Five quantum particles joined as a network of 5 bonds: bounds from springs

Five distinguishable particles of mass 1, except that numbers 1 and 3 have mass 2, move in the three-dimensional continuum at zero total momentum. They are bonded along 12, 13, 15, 23, 34, and H = Σpᵢ²/2mᵢ + Σ_bonds v(r), with ħ = 1. Bound the ground-state energy E for v = −1/r and v = r⁴.

Bounds are rounded outwards (lower ones down, upper ones up), and the constants in their formulas in the safe direction. Percentages come from the printed numbers.

If the kinetic energy is at least Σap², with each p conjugate to its bond, then E is at least the sum of the lowest levels e(a) of ap² + v. The naive split divides each particle's 1/2m equally among its bonds. Any springs kr²/2 on the bonds give a split that wastes nothing: if their ground state has ⟨r²⟩ = (3/2)D on a bond, then a = kD²/2 and p = Σₗ⟨rₗ·r⟩pₗ/⟨r²⟩ (optimized Hall–Post). In the tables D, a and e are rounded down in turn, and sums count each bond of a row. For k = 1 the normal modes' z = ω² solve (2z² − 6z + 3)(2z² − 8z + 7) = 0, and are 0.634, 1.29, 2.37, 2.71, so Σω = ΣD ≈ 5.12.
bonds | naive a | D | a
12, 23 | 1/12 + 1/4 = 1/3 | 0.979981 | 0.480181
13 | 1/12 + 1/12 = 1/6 | 0.778138 | 0.302749
15, 34 | 1/12 + 1/2 = 7/12 | 1.189348 | 0.707274

For v = −1/r, scaling gives e(a) = −0.25/a. The best springs obey k ∝ 1/D^(3/2), solved by iteration (0.05 s) and rounded.
bond | naive e | e at k = 1 | tuned k | D | a | e
12 (×2) | −0.7500 | −0.5207 | 0.57 | 1.2607 | 0.4529 | −0.5520
13 | −1.5000 | −0.8258 | 1 | 0.8668 | 0.3756 | −0.6657
15 (×2) | −0.4286 | −0.3535 | 0.17 | 2.8107 | 0.6715 | −0.3724
Summing over bonds gives E ≥ −3.8572 (naive), −2.5742 (k = 1) and −2.5145 (tuned k). Parabolas α + 0.209 kr²/2 that touch v lie above it, so envelope theory gives Σα + (3/2)Σω ≤ −3.3525 + 4.8897 × √0.209, and E ≤ −1.1170. A Gaussian with variances sD has ⟨H⟩ ≤ 1.2225/s − 3.2299/√s, so E ≤ −2.1333 at s = 0.573. Write it as exp(−ρ²/4s). Any function of this hyperradius ρ sees at most −0.40750∇² − 10.471/ρ in 12 dimensions, the operator that reproduces those terms, so E ≤ −2.2236. A sum of 50 Gaussians reaches −2.4164 (6.4 s).
Thus −2.5145 ≤ E ≤ −2.4164. Relative to the best upper bound, the three splits fall short by 60%, 6.5% and 4.1%, and the envelope misses by 54%. Tuning the springs closes 38% of the gap left at k = 1.

For v = r⁴, scaling gives e(a) ≥ 3.79967 a^(2/3). The best springs obey k ∝ D, solved by iteration (0.03 s) and rounded.
bond | naive e | e at k = 1 | tuned k | D | a | e
12 (×2) | 1.826 | 2.3299 | 0.88 | 1.055729 | 0.490408 | 2.3629
13 | 1.150 | 1.7131 | 0.73 | 0.875376 | 0.279693 | 1.6250
15 (×2) | 2.652 | 3.0162 | 1 | 1.193258 | 0.711932 | 3.0295
Summing over bonds gives E ≥ 10.106 (naive), 12.4053 (k = 1) and 12.4098 (tuned k). Parabolas α + 3.72 kr²/2 that touch v lie below it, so envelope theory gives Σα + (3/2)Σω ≥ −3.531 + 7.325 × √3.72, and E ≥ 10.596. A Gaussian with variances sD has ⟨H⟩ ≤ 1.8314/s + 87.648 s², so E ≤ 12.567 at s = 0.219. Functions of its hyperradius see at most −0.61047∇² + 0.52172 ρ⁴ in 12 dimensions, so E ≤ 12.508. A sum of 50 Gaussians reaches 12.433 (1.5 s).
Thus 12.4098 ≤ E ≤ 12.433. Relative to the best upper bound, the three splits fall short by 19%, 0.22% and 0.19%, and the envelope misses by 15%. Tuning the springs closes 16% of the gap left at k = 1.